Stretching zero-point energy of chloroarsine

Consider the 3 bonds of chloroarsine (SMILES Cl[AsH2]), leaving out all other motion: 1 is As–Cl (2.214 Å, a = 1.46 Å⁻¹); 2 and 3 are As–H (1.529 Å, a = 1.55 Å⁻¹). With Δrᵢ a bond's extension and aᵢ its Morse parameter, let xᵢ = aᵢΔrᵢ ∈ ℝ, pᵢ = −i∂/∂xᵢ and yᵢ = 1 − exp(−xᵢ). Wilson's kinetic matrix and B3LYP/def2-TZVPP force constants, rounded and without couplings under 0.4%, give symmetric matrices g and f. In cm⁻¹, H = p·gp + y·fy, with

p·gp = 1.51p₁² + 40.7(p₂² + p₃²) − 0.094(p₁p₂ + p₁p₃),
y·fy = 26000y₁² + 28700(y₂² + y₃²) + 620(y₁y₂ + y₁y₃) − 240y₂y₃.

Bound its lowest eigenvalue E. All claims are about this model, not about experiment.

Bounds, including any figure marked "at least", are rounded outwards (lower ones down, upper ones up); within lower bounds, ε and d·η/2 are rounded up, and the bonds' energies down, while the full N is shrunk slightly. The percentages below come from the printed numbers.

Uncoupled, each bond would be a Morse oscillator with energy √(gᵢᵢfᵢᵢ) − gᵢᵢ/4, in all 197.76386 + 2·1070.60712 = 2338.97810. Since |2gᵢⱼpᵢpⱼ| ≤ ε(gᵢᵢpᵢ² + gⱼⱼpⱼ²) for ε = |gᵢⱼ|/√(gᵢᵢgⱼⱼ), and likewise for f, paying for the cross terms leaves the shares (0.988, 0.994, 0.994) of the gᵢᵢ and (0.976, 0.983, 0.983) of the fᵢᵢ. So E ≥ 194.19 + 2·1058.22 = 2310.63, and with one quantum in bond 1 the next level is at least 2696.79.

Completing a square with any vector field F(x) gives p·gp ≥ div F − F·g⁻¹F. Take F = N(y − η) for a matrix N with diagonal d, so that div F = Σdᵢ(1 − yᵢ), and put η = f⁻¹d/2. What remains is a quadratic form, and

E ≥ tr N − d·η/2 whenever f − Nᵀg⁻¹N ⪰ 0.

For N = diag(195.6, 1077.2, 1077.2) that matrix has the pivots 661, 155, 1.64, and E ≥ 2350 − 20.59. The choice N = √(gf) makes the matrix vanish. Its trace is half the sum of the harmonic frequencies 396.2, 2157.0, 2166.1, which before their rounding is at least 2359.65039. It has d = (198.10, 1080.78, 1080.78) and η = (0.00336, 0.0189, 0.0189), whose unrounded values give d·η/2 ≤ 20.72859. A rounded version that passes the test exactly is N = [198.09, −0.69, −0.69; 8.93, 1080.75, −2.26; 8.93, −2.26, 1080.75], which gives 2338.862.

From above, take the product of exp(−bᵢ(1 − mᵢ)xᵢ + bᵢyᵢ), with b = (131.2, 26.55, 26.55) and means ⟨y⟩ = m = (0.00336, 0.0189, 0.0189). Its energy is 1158.8851 (kinetic) + 1159.3012 (variances) + 20.7904 (m·fm). Ritz's method multiplies it by polynomials in y. Each distance below is to the best opposite bound, 2338.921932 or 2338.921934, relative to the anharmonic correction 20.72859.

method | bound | distance | time
N diagonal | ≥ 2329.41 | 46% | 20 ms
N full (9 entries) | ≥ 2338.92180 | 0.00065% | 5 ms
degree 0 (1 function) | ≤ 2338.977 | 0.27% | 20 ms
degree 2 (10 functions) | ≤ 2338.92274 | 0.0039% | 20 ms
degree 4 (35 functions) | ≤ 2338.921935 | 1.4×10⁻⁵% | 20 ms
degree 6 (84 functions) | ≤ 2338.921934 | 9.6×10⁻⁶% | 20 ms

Temple's inequality, with the variance 8.446×10⁻⁵ at degree 6 and the next level's bound 2696.79, gives E ≥ 2338.921932. That beats the full N. So 2338.921932 ≤ E ≤ 2338.921934 for chloroarsine, and the uncoupled value is too high by at least 0.056.

Forcing some entries of N to zero, and maximizing its trace again, shows what the 2 kinds of pair with the largest |NᵢⱼNⱼᵢ| are worth; the loss is the fall in the lower bound. Couplings are relative to the geometric mean of the diagonal, and the correlation of the y's is the Ritz state's.

pairs | bonds | in g | in f | correlation | loss
(1,2) (1,3) | As–Cl, As–H | −0.006 | 0.011 | −0.006 | 3.5
(2,3) | As–H, As–H | 0 | −0.004 | 0.002 | 4.4

For other masses, recalculate the full N, and the Ritz value at degree 6 with b and m adapted to the new g. A deuteron on bond 2 makes g₂₂ = 20.62 and 2032.4494 ≤ E ≤ 2032.4497.

Gaps and ratios use the printed bounds unless stated. Intermediate decimals and uncertified values are each rounded from full precision. The final lower bound is from Temple's inequality. The rounded N that is printed proves less.